Sharing the kinetic energy among the terms of the potential −0.5/r^(3/2) + 10 ln r + r^(3/2) in four dimensions

In the continuum in four dimensions, H = −∇² + V(r) (ħ = 1, mass ½), with V(r) = −0.5/r^(3/2) + 10 ln r + r^(3/2). Bound the lowest level E for ℓ = 0, ℓ = 2 and ℓ = 4 by splitting H into three one-term problems. Errors, in brackets, are relative to the kinetic energy.

Bounds are rounded outwards (lower ones down, upper ones up), and the scaled levels ε are rounded down. Errors come from the printed numbers.

Give each term a share x of T = −∇². The lowest level of a sum is at least the sum of the lowest levels, which by scaling are 0.0625ε/x³ for −0.5/r^(3/2), 10[ε − ½ ln(10/x)] for 10 ln r and x^(3/7) ε for r^(3/2). Each ε is the level for coefficients of unit size. It depends on λ, where the centrifugal term is (λ² − ¼)/r². Validated node counts bound ε from below. The best shares make ⟨T⟩ equal in the pieces' own ground states. Next, λ²/r² can have its own shares y, so that a piece's kinetic part is proportional to x(−d²/dr² − 1/(4r²)) + yλ²/r², and its own λ is λ√(y/x). The best y make the pieces agree on ⟨1/r²⟩ too. Moments are uncertified, as is a piece's slack, which is its energy in the true state minus its lowest level. Errors are measured from the middle of the true level's interval.

For ℓ = 0, λ = 1, and the true level has 2.013621 < E < 2.013622, ⟨T⟩ ≈ 6.42 and ⟨1/r²⟩ ≈ 3.81. With ε = −0.0178006, 1.38618 and 3.49335, equal shares give −0.030 − 3.144 + 2.182, or E ≥ −1.00 (47%), and ⟨T⟩ ≈ 0.270, 15.0 and 2.80. Shares 0.151, 0.7719 and 0.0771 give −0.323 + 1.054 + 1.165, or E ≥ 1.89 (1.9%), with ⟨T⟩ ≈ 6.42, 6.48 and 6.47, and ⟨1/r²⟩ ≈ 4.80, 3.76 and 3.33. With both kinds of share:
term | x | y | own λ | ε | level | ⟨1/r²⟩ | share of slack
−0.5/r^(3/2) | 0.052 | 0.202 | 1.9709 | −0.00067729 | −0.3011 | 3.81 | 49%
10 ln r | 0.838 | 0.7398 | 0.93958 | 1.3505 | 1.1084 | 3.82 | 3%
r^(3/2) | 0.11 | 0.0582 | 0.72739 | 3.06918 | 1.1918 | 3.82 | 48%
This sums to E ≥ 1.999 (0.23%), so y removes 88% of the error. The radial function exp(−½(r/b)²) has ⟨H⟩ ≈ 2/b² − 0.453201/b^(3/2) + 2.11392 + 10 ln b + 1.60836b^(3/2). At b = 0.563 that is 6.310 − 1.073 − 3.631 + 0.679, so E ≤ 2.29 (4.3%). The radial function exp(−½(r/b)^1.4) has ⟨H⟩ ≈ 0.8557717/b² − 0.2635124/b^(3/2) + 6.176659 + 10 ln b + 3.118456b^(3/2). At b = 0.365 that is 6.423507 − 1.194983 − 3.901920 + 0.687668, so E ≤ 2.01428 (0.010%).

For ℓ = 2, λ = 3, and the true level has 11.8711294 < E < 11.8711295, ⟨T⟩ ≈ 6.67 and ⟨1/r²⟩ ≈ 0.592. With ε = −0.0000746152, 2.15784 and 6.4089, equal shares give −0.0001 + 4.572 + 4.002, or E ≥ 8.57 (49%), and ⟨T⟩ ≈ 0.00113, 15.0 and 5.15. Shares 0.0381, 0.7499 and 0.212 give −0.0843 + 8.6264 + 3.2966, or E ≥ 11.838 (0.50%), with ⟨T⟩ ≈ 6.64, 6.67 and 6.66, and ⟨1/r²⟩ ≈ 0.661, 0.598 and 0.564. With both kinds of share:
term | x | y | own λ | ε | level | ⟨1/r²⟩
−0.5/r^(3/2) | 0.0094 | 0.0433 | 6.4387 | −0.00000107573 | −0.08095 | 0.591
10 ln r | 0.6906 | 0.7647 | 3.1568 | 2.1992 | 8.62810 | 0.592
r^(3/2) | 0.3 | 0.192 | 2.4000 | 5.56272 | 3.32045 | 0.592
This sums to E ≥ 11.8676 (0.053%), so y removes 89% of the error. The radial function r² exp(−½(r/b)^1.5) has ⟨H⟩ ≈ 1.68207716/b² − 0.11538462/b^(3/2) + 10.5153792 + 10 ln b + 5.3333333b^(3/2). At b = 0.502 that is 6.6748034 − 0.3244086 + 3.6238276 + 1.8969431, so E ≤ 11.871166 (0.00055%).

For ℓ = 4, λ = 5, and the true level has 17.878439 < E < 17.878440, ⟨T⟩ ≈ 7.53 and ⟨1/r²⟩ ≈ 0.260. With ε = −0.00000449113, 2.58871 and 9.1124, equal shares give −8×10⁻⁶ + 8.881 + 5.691, or E ≥ 14.57 (44%), and ⟨T⟩ ≈ 0.0000682, 15.0 and 7.32. Shares 0.0183, 0.6647 and 0.317 give −0.0458 + 12.3321 + 5.5693, or E ≥ 17.855 (0.31%), with ⟨T⟩ ≈ 7.51, 7.52 and 7.53, and ⟨1/r²⟩ ≈ 0.281, 0.263 and 0.254. With both kinds of share:
term | x | y | own λ | ε | level | ⟨1/r²⟩
−0.5/r^(3/2) | 0.004 | 0.0199 | 11.152 | −0.0000000454817 | −0.04442 | 0.260
10 ln r | 0.566 | 0.6801 | 5.4809 | 2.66954 | 12.33667 | 0.260
r^(3/2) | 0.43 | 0.3 | 4.1763 | 8.01776 | 5.58429 | 0.261
This sums to E ≥ 17.8765 (0.026%), so y removes 92% of the error. The radial function r⁴ exp(−½(r/b)^1.6) has ⟨H⟩ ≈ 2.8649061/b² − 0.0860722/b^(3/2) + 12.1672343 + 10 ln b + 6.587288b^(3/2). At b = 0.617 that is 7.525582 − 0.177597 + 7.338372 + 3.192526, so E ≤ 17.87889 (0.0060%).